Local energies of the spin-½ XXZ J₁–J₃ chain

Each site n ∈ ℤ has a spin Sₙ of length ½ (ħ = 1), and

H = Σₙ [SˣₙSˣₙ₊₁ + SʸₙSʸₙ₊₁ + 3 (SᶻₙSᶻₙ₊₁ + SᶻₙSᶻₙ₊₃) + SˣₙSˣₙ₊₃ + SʸₙSʸₙ₊₃].

Bound the ground-state energy per site, e, by Barta's inequality with Jastrow functions.

Bounds are rounded outwards (lower ones down, upper ones and ⟨H⟩ up), but a fraction's decimal after ≈ is rounded to the nearest. Gaps come from the printed bounds.

Turning S₁, S₃, … by π about z leaves no positive off-diagonal element. The ground state is then nonnegative, so for any ψ > 0, e is an average of the local energy Hψ/ψ per site over configurations, and at least its minimum.

For ψ = 1 the local energy is 1.5 on the repeated pattern ↑, −2.5 on ↑↓, 1/6 on ↑↑↓ and −0.5 on ↑↑↑↓, and a search of all patterns finds nothing lower than −2.5.

For ψ = Πₙ u^(2 SᶻₙSᶻₙ₊₁), lowering Sᶻₙ and raising Sᶻₙ₊₁ multiplies ψ by u^(−2Sᶻₙ₋₁ + 2Sᶻₙ₊₂); lowering Sᶻₙ and raising Sᶻₙ₊₃, by u^(−2Sᶻₙ₋₁ − 2Sᶻₙ₊₁ + 2Sᶻₙ₊₂ + 2Sᶻₙ₊₄) (with the values before the move).

pattern | local energy | at u = 5/7
↑ | 1.5 | 1.5000
↑↓ | −1.5 − 0.5(u² + u⁴) | −1.8853
↑↑↓ | 1/6 | 0.1667
↑↑↑↓ | −0.25 − 0.25u² | −0.3776
↑↑↓↓ | −0.25 − 0.25u⁻² | −0.7400
↑↑↑↓↓↓ | −5/6 − (1/6)(u⁻⁴ + u⁻²) | −1.8003

Each piece of the local energy depends on at most six consecutive spins, so a configuration is a path through overlapping words, and the lowest is a cycle. The table shows a few, including the lowest from a search of them all, the pattern ↑↓, so e ≥ −1.8853.

For ψ = Πₙ u^(2 SᶻₙSᶻₙ₊₁) v^(2 SᶻₙSᶻₙ₊₂), lowering Sᶻₙ and raising Sᶻₙ₊₁ multiplies ψ by u^(−2Sᶻₙ₋₁ + 2Sᶻₙ₊₂) v^(−2Sᶻₙ₋₂ + 2Sᶻₙ₋₁ − 2Sᶻₙ₊₂ + 2Sᶻₙ₊₃); lowering Sᶻₙ and raising Sᶻₙ₊₃, by u^(−2Sᶻₙ₋₁ − 2Sᶻₙ₊₁ + 2Sᶻₙ₊₂ + 2Sᶻₙ₊₄) v^(−2Sᶻₙ₋₂ + 2Sᶻₙ₊₁ − 2Sᶻₙ₊₂ + 2Sᶻₙ₊₅).

pattern | local energy | at u = 10/11, v = 13/10
↑ | 1.5 | 1.5000
↑↓ | −1.5 − 0.5(u²v⁻⁴ + u⁴v⁻⁴) | −1.7643
↑↑↓ | 0.5 − (1/3)v² | −0.0633
↑↑↑↓ | −0.25 − 0.25u² | −0.4566
↑↑↑↓↓ | −0.3 − 0.2(u⁻²v² + u⁻²v⁴ + v²) | −1.7382
↑↑↑↓↓↓ | −5/6 − (1/6)(u⁻⁴v⁴ + u⁻²) | −1.7319

With words of eight spins, the search finds no cycle below the pattern ↑↓, so e ≥ −1.7643.

For ψ = Πₙ u^(2 SᶻₙSᶻₙ₊₁) v^(2 SᶻₙSᶻₙ₊₂) w^(2 SᶻₙSᶻₙ₊₃), lowering Sᶻₙ and raising Sᶻₙ₊₁ multiplies ψ by u^(−2Sᶻₙ₋₁ + 2Sᶻₙ₊₂) v^(−2Sᶻₙ₋₂ + 2Sᶻₙ₋₁ − 2Sᶻₙ₊₂ + 2Sᶻₙ₊₃) w^(−2Sᶻₙ₋₃ + 2Sᶻₙ₋₂ − 2Sᶻₙ₊₃ + 2Sᶻₙ₊₄); lowering Sᶻₙ and raising Sᶻₙ₊₃, by u^(−2Sᶻₙ₋₁ − 2Sᶻₙ₊₁ + 2Sᶻₙ₊₂ + 2Sᶻₙ₊₄) v^(−2Sᶻₙ₋₂ + 2Sᶻₙ₊₁ − 2Sᶻₙ₊₂ + 2Sᶻₙ₊₅) w^(−2Sᶻₙ₋₃ + 2Sᶻₙ₊₆).

pattern | local energy | at u = 9/14, v = 15/14, w = 5/7
↑ | 1.5 | 1.5000
↑↓ | −1.5 − 0.5(u²v⁻⁴w⁴ + u⁴v⁻⁴w²) | −1.5739
↑↑↓ | 0.5 − (1/3)v²w⁻⁴ | −0.9700
↑↑↑↓ | −0.25(w² + u²) | −0.2309
↑↑↓↓ | −0.25(u⁻²v⁴ + v⁴w⁻²) | −1.4429
↑↑↑↓↑↓↓↓ | −0.375 − 0.0625(u⁻⁴v⁴w⁻² + u⁻²w⁴ + v⁻⁴w²) − 0.25v⁻²w² − 0.1875u² | −1.5724

With words of ten spins, the search finds no cycle below the pattern ↑↓, so e ≥ −1928/1225 ≈ −1.5739.

A matrix-product state of bond dimension 32 gives e ≤ −1.5560. Each row below optimizes one factor for every product of z components of its type and of even degree. The factors printed above were simplified, so a row of the same type can do better. A gap is the distance to −1.5560 as a fraction of |e| ≈ 1.5560.

products | factors | e ≥ | gap | some lowest patterns | ⟨H⟩ in ψ | time
pairs, distance ≤ 1 | 1 | −1.866 | 20% | ↑↓, ↑↑↑↓↓↓ | −0.777 | 0.01 s
pairs, distance ≤ 2 | 2 | −1.758 | 13% | ↑↓, ↑↑↑↓↓, ↑↑↑↓↓↓ | −0.630 | 0.01 s
pairs, distance ≤ 3 | 3 | −1.5738 | 1.1% | ↑↓, ↑↑↑↓↑↓↓↓, ↑↑↑↓↓↓↑↓ | −1.273 | 0.02 s
pairs, distance ≤ 4 | 4 | −1.569 | 0.84% | ↑↓, ↑↑↑↓↓↓, ↑↑↓↓↑↓ | −1.264 | 0.03 s
pairs, distance ≤ 5 | 5 | −1.5645 | 0.55% | ↑↓, ↑↑↑↓↑↓↑↓↓↓ | −1.323 | 0.1 s
pairs, distance ≤ 6 | 6 | −1.5636 | 0.49% | ↑↓, ↑↑↓↓↑↓↑↓, ↑↑↑↓↑↓↑↓↓↓ | not computed | 0.6 s
degree ≤ 4, distance ≤ 5 | 15 | −1.5613 | 0.34% | ↑↓, ↑↑↓↑↓↓↑↓, ↑↑↑↑↓↓↑↓↓ | −1.343 | 0.4 s
degree ≤ 4, distance ≤ 6 | 26 | −1.5594 | 0.22% | ↑↓, ↑↑↓↓, ↑↑↑↓↓↓ | not computed | 3 s

So local energies and that state give −1.5594 ≤ e ≤ −1.5560. The lower bound comes from the optimized factors of the row “degree ≤ 4, distance ≤ 6”, by a separate certificate that is not printed. For comparison, locally translation-invariant density matrices on seven spins give e ≥ −1.5621 (0.1 s), a gap of 0.0061, which is 1.8 times wider than the 0.0034 of local energies.